A Delsarte–Yudin test of the 2-element subsets of 8 objects as a ground state of 1/r³ on S⁶

N = 28 classical particles lie on the unit sphere in ℝ⁷, and r is the chord between two. The energy E sums 1/r³ over all 378 pairs, and E₀ is its minimum. The candidate is the vectors in ℝ⁸ with 2 entries 6 and 6 entries −2, normalized, in the hyperplane of zero sum.

Bounds are rounded outwards (lower ones down, upper ones up). Unlike other decimals, differences from a bound (also as percentages) use its printed value.

Each has squared length 96. Moving j of the positive entries, in C(2, j) C(6, j) ways, lowers the dot product by 64j, so the inner product of the unit vectors is 1 − (2/3)j.

With t = x·y = 1 − r²/2, a pair has f(t) = 1/(2 − 2t)^(3/2). The zonal polynomials of S⁶ are P₁ = t, P₂ = (7t² − 1)/6, P₃ = (3t³ − t)/2, P₄ = (33t⁴ − 18t² + 1)/16, … Decimals are calculated from unrounded values, and then rounded.
t | partners n | f | P₂ | P₃ | P₄
−1/3 | 15 | 0.22964 | −1/27 | 1/9 | −1/27
1/3 | 12 | 0.64952 | −1/27 | −1/9 | −1/27
So E/N = ½ Σ n f = 5.6194. The candidate's structure factors S_k = 1 + Σ n P_k are S₁ = 0, S₂ = 0, S₃ = 4/3, S₄ = 0, so it's a 2-design. Any configuration's S_k are sums of squares, and for h = Σ c_k P_k,
2E/N = 28c₀ − h(1) + Σ n (f − h) + Σ_(k≥1) c_k S_k.
A bound needs h ≤ f and c₁, c₂, … ≥ 0.

Interpolating f at its own −1/3, −1/3, 1/3, 1/3 gives Newton coefficients 0.22964, 0.25834, 0.55721, 1.0353, and h = 0.46822 + 0.85988 P₁ + 0.7734 P₂ + 0.69019 P₃. It proves E₀/N ≥ 5.159, and misses the candidate by (c₃S₃)/2 ≈ 0.460.

In an ideal 3-design, the 27 partners would have Σt = −1, Σt² = 3, Σt³ = −1. Gauss quadrature puts them at the roots of 10t² + 3t − 1, with weights 9.14, 17.86. The divided differences of f at −1/2, −1/2, 1/5, 1/5 are
order 0: 0.19245, 0.19245, 0.49411, 0.49411
order 1: 0.19245, 0.43094, 0.92645
order 2: 0.3407, 0.70787
order 3: 0.52454
Newton's products expand as
t + 1/2 = 1/2 + P₁
(t + 1/2)² = 11/28 + P₁ + (6/7) P₂
(t + 1/2)²(t − 1/5) = 9/140 + (23/60) P₁ + (24/35) P₂ + (2/3) P₃
So h = 0.45624 + 0.73422 P₁ + 0.65171 P₂ + 0.34969 P₃. The slack f − h = (t + 1/2)²(t − 1/5)² f⁽⁴⁾(ξ)/24 is nonnegative, like every derivative of f. Hence E₀/N ≥ (28c₀ − h(1))/2 ≈ (28 × 0.45624 − 2.1919)/2, and
5.291 ≤ E₀/N ≤ 5.620.

These bounds differ by 0.329, which is 16% of the 2.09 saved over random positions. Of the slack, 7.8% comes from t = −1/3, 21.1% from t = 1/3 and 71.1% from S₃. The candidate is not a ground state: numerical descent reaches a verified E/N ≤ 5.328, which is below the candidate's E/N by 0.291, or 88% of the gap. So 5.291 ≤ E₀/N ≤ 5.328.

Lower degrees give 4.5 (degree 1, contacts at −0.037) and 4.99 (degree 2, contacts at −1, 0.077).